Anharmonic zero-point energy of ClO₂

In dimensionless normal coordinates q ∈ ℝ³, without rotational and Coriolis terms, model ClO₂ by H = Σωᵢ(pᵢ² + qᵢ²)/2 + V₃ + V₄ + 0.015Σqᵢ⁶, with pᵢ = −i∂ᵢ. In cm⁻¹, ω₁ = 1116 (O–Cl stretch), ω₂ = 966 (O–Cl stretch) and ω₃ = 457 (bend), and

V₃ = −147q₁²q₂ − 41q₂³ − 15q₂²q₃ − 7.6q₃³,
V₄ = 3.1q₁⁴ + 15q₁²q₂² − 5.4q₁²q₃² + 2.1q₂⁴ − 2.7q₂²q₃² + 0.16q₃⁴.

These are the leading terms, rounded, of a fit to B3LYP/def2-TZVPP gradients, and the sextic wall is added by hand. Bound the lowest eigenvalue E. All claims are about this model, not about experiment.

Bounds, including any figure marked "at least", are rounded outwards (lower ones down, upper ones up), and the threshold for t is rounded up. Widths and percentages come from the printed numbers.

The wall is needed. Without it, the potential along q = t(0, 1, 1) is 711.5t² − 63.6t³ − 0.44t⁴, negative beyond t = 10.5, so a wave packet moved out there has arbitrarily low energy.

The harmonic ground state has energy 1269.5, plus ¾(3.1 + 2.1 + 0.16) + ¼(15 − 5.4 − 2.7) = 5.745 from V₄ and 0.084375 from the wall. So E ≤ 1275.329375. At second order, V₃'s mean slopes lower this by 135²/1932 + 18.9²/914 = 9.82, and its three-quantum states by 2.18 (1.69 from q₁²q₂). The result, 1263.33, is no bound.

For polynomials Wᵢ(q), ‖(∂ᵢ + Wᵢ)ψ‖² ≥ 0 says that pᵢ² ≥ ∂ᵢWᵢ − Wᵢ². So E ≥ L if the potential plus Σωᵢ(∂ᵢWᵢ − Wᵢ²)/2 − L is a sum of squares. A semidefinite program finds W and Gram matrices of sizes 13 and 7, which are then made exact and checked. The slack is the distance from L to the best upper bound, 1263.50, relative to the 11.8 by which the harmonic state lies above that.

terms in Wᵢ | coefficients | L | slack | time
linear | 7 | 854.8 | 3460% | 100 ms
linear, and qᵢ², qᵢ³ | 12 | 1136.3 | 1080% | 100 ms
any quadratic (without qᵢ³) | 17 | 1229.3 | 290% | 100 ms
cubic in qᵢ and one other mode | 30 | 1262.0 | 13% | 100 ms
any cubic | 33 | 1262.0 | 13% | 100 ms

Ritz's method gives E ≤ 1265.64 with up to 2 quanta (10 states) and 1263.50 with up to 4 quanta (35 states). Up to 14 quanta change none of these digits.

The last certificate's largest terms are

W₁ ≈ 0.999q₁ − 0.09q₁q₂ + 0.005q₁q₃ − 0.002q₁q₃² + 0.002q₁q₂²
W₂ ≈ 0.998q₂ − 0.095 − 0.046q₁² − 0.042q₂² − 0.008q₂q₃
W₃ ≈ 0.996q₃ − 0.02 − 0.017q₃² − 0.017q₂² − 0.012q₁²

To first order, −147q₁²q₂ calls for 2·(−147)/3198 = −0.092 as the coefficient of q₁q₂ in W₁; the optimum has −0.090. The dual program is a relaxation: it minimizes the energy over moments of q that obey just these inequalities. The next table gives the fall in L when one Wᵢ alone is kept linear, and uncertified moments for linear W / cubic W / the best Ritz state.

mode | loss | ⟨q⟩ | ⟨q²⟩ | ⟨q⁴⟩
1 (1116) | 110 | 0 | 0.757 / 0.508 / 0.507 | 32.98 / 0.58 / 0.77
2 (966) | 80 | 0.051 / 0.141 / 0.140 | 0.704 / 0.527 / 0.526 | 26.45 / 0.67 / 0.84
3 (457) | 13 | 0.063 / 0.043 / 0.043 | 1.069 / 0.507 / 0.507 | 70.87 / 0.77 / 0.77

Of the first row's slack, the second row (one-mode terms) removes 69%, and the fourth (those and pairs of modes) 99.63%. For this model of ClO₂, 1262.0 ≤ E ≤ 1263.50, a width of 0.12% of E. The harmonic value 1269.5 is too high by at least 6.0, and the second-order one is not excluded. With the wall raised from 0.015, the same methods give [1262.79, 1263.68] (width 0.89) at 0.045 and [1263.58, 1264.33] (width 0.75) at 0.15.

Gaps and ratios use the printed bounds unless stated. Intermediate decimals and uncertified values are each rounded from full precision. The final lower bound is the row 'any cubic', and needs its whole certificate, not just the terms printed.